Weighted clusters for the spin-1/2 Heisenberg model in a field on the deltoidal trihexagonal lattice, J = (1, 1), h = 0.8

Spins 1/2 sit on the infinite deltoidal trihexagonal lattice (the dual of the tiling 3.4.6.4). Its 2D cell has six sites (A, B1 to B3, C1, C2), and B1(−1,1) is B1 shifted by (−1,1) cells. Each cell's twelve bonds form two symmetry classes:
class 1, J₁ = 1: A–B1, A–B1(−1,1), A–B2, A–B2(−1,0), A–B3, A–B3(0,1) (making a connected net)
class 2, J₂ = 1: B1–C1, B1–C2, B2–C1(0,1), B2–C2, B3–C1, B3–C2(−1,0) (making a connected net)
H = Σ J Sᵢ·Sⱼ − h Σ Sᶻᵢ counts each bond once, with h = 0.8 and ħ = 1. Bound the ground-state energy per site, e.

Bounds are rounded outwards (lower ones down, upper ones up), and the levels in the term-by-term sum down. Unless stated otherwise, gaps and percentages come from the printed numbers.

Let c₁, c₂ be the means of ⟨S·S⟩ over each class and m(A), m(B), m(C) those of ⟨Sᶻ⟩ over each letter's sites. Then e = c₁ + c₂ − (2/15)m(A) − 0.4 m(B) − (4/15)m(C). Let each bond take the field (2/15)|J| from an A site, 0.2 |J| from a B site and (4/15)|J| from a C site. One bond splits by its total Sᶻ, with levels −0.25 ± √(0.5² + (1/30)²), 1/12, 5/12 in class 1; −0.25 ± √(0.5² + (1/30)²), 1/60, 29/60 in class 2. Term by term, e ≥ −2 × 0.7512 = −1.5024.

Any state bounds e from above. These repeat a unit along the given cell vectors, perhaps with commuting or disjoint gates on top, so that interval arithmetic can evaluate them on the infinite lattice.
optimized unit | repeated by | e ≤
six unentangled spins | (1,0) (0,1) | −0.5443
six spins with 12 commuting gates exp(−iθSᶻSᶻ), one a bond, in local axes | (1,0) (0,1) | −0.6676
one 16-site and one 8-site cluster | (2,−2) (1,1) | −0.6445
one 16-site and one 8-site cluster joined by four 4-site and two 2-site gates | (2,−2) (1,1) | −0.6810

For Anderson's cluster bound, spread one cell's total couplings, 6 for c₁, 6 for c₂, −0.8 for m(A), −2.4 for m(B) and −1.6 for m(C), over the matching terms in a cluster, to make an operator W. Averaged over its symmetry copies, ⟨W⟩ = 6e in the ground state, so e ≥ λ/6 for its lowest eigenvalue λ. The weights can be tuned, and other terms added with weights that cancel over equivalent places, since neither changes that average. These are six of 50 clusters tried with tuned weights, each the best trade-off of bound and simplicity in its size range, except IV, picked as a weaker contrast:
I, a class-1 bond with four of its eight neighbours: A, B1, A(1,−1), B1(−1,1), C1, C2
II, B1 with its four neighbours and three further sites: B1, A, A(1,−1), C1, C2, B2(0,−1), B3(1,0), B1(1,−1)
III, B1 with its four neighbours and five further sites: B1, A, A(1,−1), C1, C2, B2(0,−1), B3(1,0), B1(−1,1), B2, B3
IV, C1 with its three neighbours and six further sites: C1, B1, B3, B2(0,−1), A, A(0,−1), A(1,−1), C2, C2(−1,0), C2(0,−1)
V, B1 with its four neighbours and seven further sites: B1, A, A(1,−1), C1, C2, B2(0,−1), B3(1,0), B1(−1,1), B2, B3, B2(−1,0), B3(0,1)
VI, a class-1 bond with its eight neighbours and four further sites: A, B1, A(1,−1), B1(−1,1), C1, C2, B2, B3, B2(−1,0), B3(0,1), C1(0,1), C2(−1,0), B2(0,−1), B3(1,0)

The table has certified lower bounds on e, with the number of free weights in brackets. The gap is from a row's best bound to the best trial state's energy, relative to that energy's magnitude, 0.6810.
cluster | sites | bonds by class | equal weights | tuned weights | added pair terms | added three-site terms | gap | seconds
I | 6 | 3+2 | −0.9305 | −0.8151 (4) | −0.8148 (10) | −0.8146 (20) | 20% | 0.5
II | 8 | 5+4 | −0.8582 | −0.7836 (7) | −0.7823 (19) | −0.7799 (40) | 15% | 2
III | 10 | 7+6 | −0.8199 | −0.7631 (10) | −0.7556 (36) | −0.7464 (138) | 9.6% | 11
IV | 10 | 6+6 | −0.7921 | −0.7701 (2) | −0.7674 (6) | −0.7663 (15) | 13% | 1
V | 12 | 9+6 | −0.8116 | −0.7405 (12) | −0.7245 (58) | not run | 6.4% | 7
VI | 14 | 9+10 | −0.7915 | −0.7346 (15) | −0.7212 (79) | not run | 5.9% | 45
On VI, tuned weights close 51% of the gap from −0.7915 and added pair terms 12%.

Number the sites of V from 1 to 12. Each row's terms share its weight evenly.
for | terms | equal weight | mean in a ground state of that W | tuned weight
c₁ | 1–2 | 2/3 | −0.247 | 1.78
c₁ | 1–3 | 2/3 | −0.361 | 1
c₁ | 2–8 | 2/3 | −0.317 | 0.61
c₁ | 2–9, 2–10 | 4/3 | −0.317 | 1.3
c₁ | 2–11, 2–12 | 4/3 | −0.317 | 1.23
c₁ | 3–6, 3–7 | 4/3 | −0.402 | 0.08
c₂ | 1–4, 1–5 | 2 | −0.340 | 3.83
c₂ | 4–6, 5–7 | 2 | −0.439 | 1.02
c₂ | 4–10, 5–9 | 2 | −0.380 | 1.15
m(A) | 2 | −0.4 | −0.247 | −0.65
m(A) | 3 | −0.4 | −0.036 | −0.15
m(B) | 1 | −0.3 | 0.126 | −1.71
m(B) | 6, 7 | −0.6 | 0.141 | −0.18
m(B) | 8 | −0.3 | 0.454 | −0.04
m(B) | 9, 10 | −0.6 | 0.275 | −0.39
m(B) | 11, 12 | −0.6 | 0.454 | −0.08
m(C) | 4, 5 | −1.6 | −0.018 | −1.6
Equal weights let c₁ be −0.402 on 3–6 but −0.247 on the equivalent 1–2. Tuning gives these two terms the weights 0.040 and 1.8, and both means become −0.316 in a mixture of the tuned W's lowest states. For total Sᶻ = −1, 0, 1, 2, 3, W's lowest levels are −4.4175, −4.4405, −4.4427, −4.4190, −4.2253, and no other sector goes below the least of them. With these rounded weights, interval Cholesky factorization proves W ≥ −4.4428, so e ≥ −0.7405.

That optimum still tells apart operators that the lattice makes equivalent. Added terms equalize the sets (a), (b) and (c) in turn, each the best of up to four tried, using nine of the 46 further free weights.
set | added terms | mean just before its turn | weight
(a) | SˣSˣ + SʸSʸ on 1–11, 1–12 | 0.169 | −1.62
(a) | SˣSˣ + SʸSʸ on 6–7 | 0.226 | 0.21
(a) | SˣSˣ + SʸSʸ on 8–9, 8–10 | 0.234 | 0.49
(a) | SˣSˣ + SʸSʸ on 9–10 | 0.213 | 0.32
(a) | SˣSˣ + SʸSʸ on 11–12 | 0.274 | 0.6
(b) | Sᶻ₁Sᶻ₁₁, Sᶻ₁Sᶻ₁₂ | 0.051 | −1.01
(b) | Sᶻ₆Sᶻ₇ | 0.076 | 0.07
(b) | Sᶻ₈Sᶻ₉, Sᶻ₈Sᶻ₁₀ | 0.082 | 0.38
(b) | Sᶻ₉Sᶻ₁₀ | 0.079 | 0.23
(b) | Sᶻ₁₁Sᶻ₁₂ | 0.103 | 0.33
(c) | SˣSˣ + SʸSʸ on 2–6, 2–7 | −0.169 | 0.35
(c) | SˣSˣ + SʸSʸ on 3–9, 3–10 | −0.219 | −0.35
The 17 earlier weights are now 1.73, 1.03, 0.69, 1.29, 1.16, 0.1, 4.12, 0.97, 0.91, −0.63, −0.17, −1.9, −0.19, −0.05, −0.25, −0.01, −1.6. With this rounding, W ≥ −4.3760, so e ≥ −0.7294, a gain of 0.0111. With unrounded weights, the three steps bring 50%, 35% and 15% of the gain. The table's −0.7245 comes from a separate certificate, with all 58 free weights tuned to seven decimals.

The best lower bound is the table's entry for VI with added pair terms, whose certificate isn't printed. So −0.7212 ≤ e ≤ −0.6810, which is 0.1367 to 0.1769 below the unentangled state's −0.5443.
uncertified mean | optimum of cluster VI | best trial state | difference × coefficient in e
c₁ | −0.3079 | −0.2843 | 0.0236
c₂ | −0.3626 | −0.3356 | 0.0270
m(A) | −0.0053 | 0.0234 | −0.0038
m(B) | 0.0953 | 0.0807 | 0.0058
m(C) | 0.0498 | 0.0966 | −0.0125
The last column adds up to 0.0401, which differs from cluster VI's gap of 0.0402 owing to rounding.

Retuning cluster V, without added terms, at other values of h gives these bounds, beside some of its uncertified means:
h | e ≥ | m(A) | m(B) | m(C)
0.2 | −0.7134 | −0.03 | 0.05 | −0.01
0.4 | −0.7188 | −0.03 | 0.08 | 0.001
0.6 | −0.7278 | −0.02 | 0.10 | 0.03
1 | −0.7564 | 0.01 | 0.11 | 0.09
1.2 | −0.7760 | 0.02 | 0.13 | 0.12
1.6 | −0.8289 | 0.03 | 0.19 | 0.18
Used as a trial state at another h, the original ground state has energy e + (−(1/6)m(A) − 0.5 m(B) − (1/3)m(C))(h − 0.8), which can't be below that row's bound. Since e ≤ −0.6810, h = 1.6 gives (1/6)m(A) + 0.5 m(B) + (1/3)m(C) ≤ (−0.8289 + 0.6810)/(−0.8) ≤ 0.185 and h = 0.2 gives (1/6)m(A) + 0.5 m(B) + (1/3)m(C) ≥ (−0.7134 + 0.6810)/0.6 ≥ −0.054.